A spin-1 Coulomb problem with Rashba coupling, in a Zeeman field

In effective atomic units, H = ½p² + 0.25(S_xp_y − S_yp_x) − 0.25S_z − 1/r, with spin-1 matrices S. Enclose E, the lowest level with J_z = L_z + S_z = 2, in the 2D continuum.

Bounds, including intermediate ones, are rounded outwards (lower ones down, upper ones up), and each ε up to which W ≥ 0 is proved is rounded down. Gaps and percentages come from the printed numbers.

Without the attraction, H₀ has the lowest band ½p² − √((0.25p_y)² + (0.25p_x)² + 0.25²). At its minimum the spin lies along the field, and the energy is E₀ = −0.25.

Absorbing the coupling into a matrix gauge field costs at most (0.0625 + 0.0625)/2, so the diamagnetic inequality gives E ≥ −2 − 0.0625 − 0.25 = −2.3125. Giving 0.4p² to the attraction puts its lowest level in this sector, n = 3/2, at −(2/9)/0.8. Then the band of H₀ − 0.4p² starts at −0.25²/0.4 − 0.2·0.25²/0.125 = −0.25625. Together, E ≥ −0.5341. From above, the trial function r e^(−λr) with n, m, spin = 3/2, 1, +1 has ⟨H⟩ = 0.5λ² − (2/3)λ − 0.25, and λ = 0.67 gives E ≤ −0.4722.

To prove E ≥ ε, show that H − ε has no negative eigenvalue. For a share t of the kinetic energy, write H − ε = [t(p² + λ²)/2 − 1/r] + W. The bracket is diagonal in the Sturmians, which are Coulomb functions with the common exponent λ and ⟨1/r⟩ = 1. Its entries are tλn − 1, with n = radial nodes + |m| + ½, so only the first few are negative. If W ≥ 0, then W ≥ WP(PWP)⁻¹PW for any projector P (Aronszajn), and with P on a few Sturmians that leaves a finite matrix. For one function φ, with w = ⟨s, Wφ⟩ on each Sturmian s, the determinant changes sign, so that one negative eigenvalue is lifted, if ⟨φ, Wφ⟩ + Σw²/(tλn − 1) < 0. Sturmians left out of a table have w = 0.

Take t = 0.784, λ = 0.8 and ε = −0.5041. Then the band of H₀ − 0.392p² starts at −0.25²/0.432 − 0.216·0.25²/0.125 ≥ −0.25268. That is at least ε + tλ²/2 = −0.25322, so W ≥ 0. For the single Sturmian φ with n, m, spin = 3/2, 1, +1,
  Wφ = [0.2592/r + 0.1841 + 0.25(S_xp_y − S_yp_x) − 0.25S_z]φ.
The table has each operator's element between s and φ at λ = 1. By scaling, w is their sum with the weights 0.1841/0.8 = 0.230125, 0.25 and −0.25/0.8 = −0.3125, plus 0.2592 for s = φ.
s (n, m, spin) | overlap | S_xp_y − S_yp_x | S_z | w | tλn − 1 | w²/(tλn − 1)
3/2, 1, +1 | 3/2 | 0 | 3/2 | 0.13564 | −0.0592 | −0.31078
5/2, 1, +1 | −√3/2 | 0 | −√3/2 | 0.071339 | 0.568 | 0.0089600
5/2, 2, 0 | 0 | √6/2 | 0 | 0.30619 | 0.568 | 0.16506
The last column and ⟨φ, Wφ⟩ = 0.13564 add up to −0.0011 < 0. That lifts the bracket's only negative entry, so E ≥ −0.5041.

A mixture φ = Σ c·s does better, at t = 0.77, λ = 0.8 and ε = −0.502. Then the band of H₀ − 0.385p² starts at −0.25²/0.46 − 0.23·0.25²/0.125 ≥ −0.25087. That covers ε + tλ²/2 = −0.2556. With ⟨X⟩ for ⟨s, Xφ⟩ at λ = 0.8,
  w = ⟨s, Wφ⟩ = 0.184·n·c + 0.182⟨1⟩ + 0.25⟨S_xp_y − S_yp_x⟩ − 0.25⟨S_z⟩.
s (n, m, spin) | c | ⟨1⟩ | ⟨S_xp_y − S_yp_x⟩ | ⟨S_z⟩ | w | tλn − 1 | w²/(tλn − 1)
3/2, 1, +1 | 20 | 38.58 | −3.674 | 38.58 | 1.978 | −0.076 | −51.48
5/2, 1, +1 | −1 | −24.78 | 0 | −24.78 | 1.225 | 0.54 | 2.779
5/2, 2, 0 | −3 | −9.3750 | 24.495 | 0 | 3.038 | 0.54 | 17.09
7/2, 1, +1 | 0 | 1.768 | 1.500 | 1.768 | 0.2548 | 1.156 | 0.056
7/2, 2, 0 | 0 | 4.1926 | −1.5811 | 0 | 0.3678 | 1.156 | 0.12
7/2, 3, −1 | 0 | 0 | −5.809 | 0 | −1.452 | 1.156 | 1.824
Here Σ cw = 29.22 and the last column sums to −29.61. Their total is negative, so E ≥ −0.502.

Now P takes all Sturmians with n ≤ N. The upper bound is Rayleigh–Ritz's in the same shells, with its own λ, and both are checked in interval arithmetic.
N | functions | λ | t | lower | upper | gap/binding | seconds, given λ
3/2 | 1 | 0.8 | 0.784 | −0.5040 | −0.472 | 0.13 | 0.01
5/2 | 3 | 0.8 | 0.778 | −0.50132 | −0.4993 | 0.0081 | 0.01
7/2 | 6 | 0.9 | 0.61 | −0.5006639 | −0.50066166 | 8.9e-6 | 0.009
11/2 | 12 | 0.9 | 0.61 | −0.500662520893 | −0.500662520821 | 2.9e-10 | 0.009
The binding energy obeys 0.250662520821 ≤ E₀ − E ≤ 0.250662520893, and relative gaps use its lower end. The earlier lower bounds fall short of the best upper one by 723% (diamagnetic inequality), 13% (shared kinetic energy), 1.4% (one-function projection) and 0.53% (mixture).

Perturbation theory from −2/9 adds −0.25 at first order, and −0.0625 (|m| = 2) at second order. Its total, −0.5347, is below the best lower bound by 14% of the binding energy.

At N = 5/2 and λ = 0.8, a small t leaves more Sturmians with tλn < 1, and a large t makes W ≥ 0 fail sooner:
t | 1/(tλ) | W ≥ 0 is proved up to ε = | lower
0.08 | 15.6 | −0.2756 | none found
0.2 | 6.25 | −0.3140 | none found
0.4 | 3.13 | −0.3780 | −0.546
0.778 | 1.61 | −0.5008 | −0.50132
0.88 | 1.42 | −0.6021 | −0.603

The best Ritz function's moments (uncertified), with the first trial's in brackets, are ⟨1/r⟩ ≈ 0.472 (0.447), ⟨r⟩ ≈ 2.79 (2.99), ⟨S_xp_y − S_yp_x⟩ ≈ −0.237 (0) and ⟨S_z⟩ ≈ 0.939 (1.00). The weights of abs(m) = 1 and 2 are 0.9405 and 0.0581, with the rest at higher abs(m).

Other levels, bounded the same way:
sector | level | lower | upper | level − E ≥ | ≤
J_z = 1 | 1 | −2.27877 | −2.27876 | −1.77811 | −1.77809
J_z = 0 | 1 | −2.06239 | −2.06238 | −1.56173 | −1.56171
J_z = −1 | 1 | −1.78477 | −1.78476 | −1.28411 | −1.28409

The sector's lowest level of H + gS_z is concave in g, and its slope is the mean ⟨S_z⟩. So the chords between lower bounds at ±g and E ≤ −0.500662520821 enclose that mean.
g | lower at g | lower at −g | mean ≥ | ≤
0.07 | −0.435677481520 | −0.566959878170 | 0.928 | 0.948
0.007 | −0.494095089794 | −0.507242786200 | 0.9382 | 0.9401
0.0008 | −0.499911296911 | −0.501413912468 | 0.93902 | 0.93924